One qubit and two modes with longitudinal and anisotropic coupling

With Pauli matrices X, Y, Z and untruncated oscillators a and b, in units of a's quantum,
H = 1.5Z + a†a + b†b + 0.5Z(a + a†) + [(0.6X − 0.3iY)b† + h.c.].
Bound the ground energy E from below, by sums of squares and by constraints on the ground state's moments.

Bounds are rounded outwards (lower ones down, upper ones up). Gaps and percentages come from the printed numbers, unless stated otherwise.

H is real and commutes with Z(−1)^(b†b). A Ritz state with up to 8 quanta gives E ≤ −1.77246998, which is S ≈ 0.272 below the uncoupled level at −1.500. Dropping the squares A†A with A = 0.5Z + a and A†A with A = 0.6X − 0.3iY + b leaves −0.7 + 1.14Z, so E ≥ −1.8400, a gap of 0.25 S.

Any other squares A†A may be dropped too, if what remains acts on the qubit alone. Letting A combine a, a†, b, b† and qubit operators of the same symmetry gives −1.7785, closing 91% of that gap. Further terms in A, the best pair first, with the runners-up in brackets:
iYb and iYb†: −1.7744, 97% closed (in their place, the pair with iYa would reach about −1.7744 and that with Xb −1.7749).
Za and Za†: −1.77260, 99.8% closed (in their place, the pair with Xb would reach about −1.77393 and that with Xa −1.77415).

Pruned and rounded, such a certificate is H = R + Σ Qᵢⱼvᵢ†vⱼ, with Q positive semidefinite and given by its lower triangle:
v = (1, Z, a, a†, iYb, iYb†),
Q = [0.718; 0.75, 1.04; −0.019, 0.477, 0.998; 0.019, 0.023, 0, 0.002; 0.39, 0.49, 0.001, 0.04, 0.983; 0.09, 0.11, 0.04, 0.001, 0, 0.017].
Expanding reproduces H's terms with oscillators, here up to adjoints:
Za: 0.477 + 0.023 = 0.5
Xb: 0.49 + 0.11 = 0.6
iYb: 0.39 − 0.09 = 0.3
a†a: 0.998 + 0.002 = 1
b†b: 0.983 + 0.017 = 1
a: −0.019 + 0.019 = 0
iYab: −0.04 + 0.04 = 0
iYb†a: −0.001 + 0.001 = 0
What remains is R = −1.777, so E ≥ −1.777. This short version closes 93% of the first gap.

Allowing every A that is linear in the oscillators is the same as minimizing ⟨H⟩ over moments of degree 2 with all ⟨A†A⟩ ≥ 0, and gives −1.772512. An eigenstate also has ⟨[H, O]⟩ = 0, which that optimum violates. For example, with shares from unrounded bounds:
[H, Xb] = −0.6 − 0.3Z − Xb + 3iYb + i(Yab + Ya†b) + 0.6(Zb² − Zb†b) has the mean 2.5e-4. Imposed alone, it closes under 1% of what is left.
A ground state has ⟨O†[H, O]⟩ ≥ 0 as well, since O cannot lower its energy. The cases that limit the fourth moments are
O = a²: ⟨Za†²a + 2a†²a²⟩ ≤ 0.
O = ab: ⟨0.6Xa†b†a − 0.3iYa†b†a + 0.5Za†b†b + 2a†b†ab⟩ ≤ 0.
O = b²: ⟨1.2Xb†²b − 0.6iYb†²b + 2b†²b²⟩ ≤ 0.

In the table O runs over the products whose commutator fits the degree, and ⟨Oᵢ†[H, Oⱼ]⟩ is a positive matrix.
constraints | moments | lower bound | gap/S | time
degree 2: squares | 17 | −1.772512 | 1.5e-4 | 10 ms
and [H, O] | 17 | −1.772499 | 1.1e-4 | 20 ms
and O†[H, O] | 17 | −1.772499 | 1.1e-4 | 20 ms
degree 4: squares alone | 75 | −1.772512 | 1.5e-4 | 40 ms
and O†[H, O] for O = a², ab, b² | 75 | −1.77247087 | 3.3e-6 | 40 ms
and [H, O] | 75 | −1.77247046 | 1.8e-6 | 40 ms
and O†[H, O] | 75 | −1.77246999* | 3.7e-8 | 40 ms
*Proved, but the solver was too inaccurate to tell whether these constraints give more.
Squares of degree 4 alone gain nothing, as their quartic terms cannot cancel. The solver's residuals are bounded with the ground state's ‖aᵏψ‖ ≤ 0.5ᵏ and ‖bᵏψ‖ ≤ 0.9ᵏ, which follow from taking those powers for O. Maximizing ⟨H⟩ under the last row's constraints gives E ≤ −1.7724699 with no trial state.

With ⟨H⟩ held below the Ritz bound, the sixth row encloses these moments of the equal mixture of ground states:
moment | first row's optimum (uncertified) | proved
⟨Z⟩ | −0.988 | [−0.9884, −0.9883]
⟨Za⟩ | −0.491 | [−0.4908, −0.4907]
⟨Xb⟩ | −0.080 | [−0.0800, −0.0799]
⟨iYb⟩ | 0.070 | [0.0694, 0.0695]
⟨a²⟩ | 0.245 | [0.2453, 0.2454]
⟨a†a⟩ | 0.244 | [0.2444, 0.2445]
⟨b†b⟩ | 0.011 | [0.0105, 0.0106]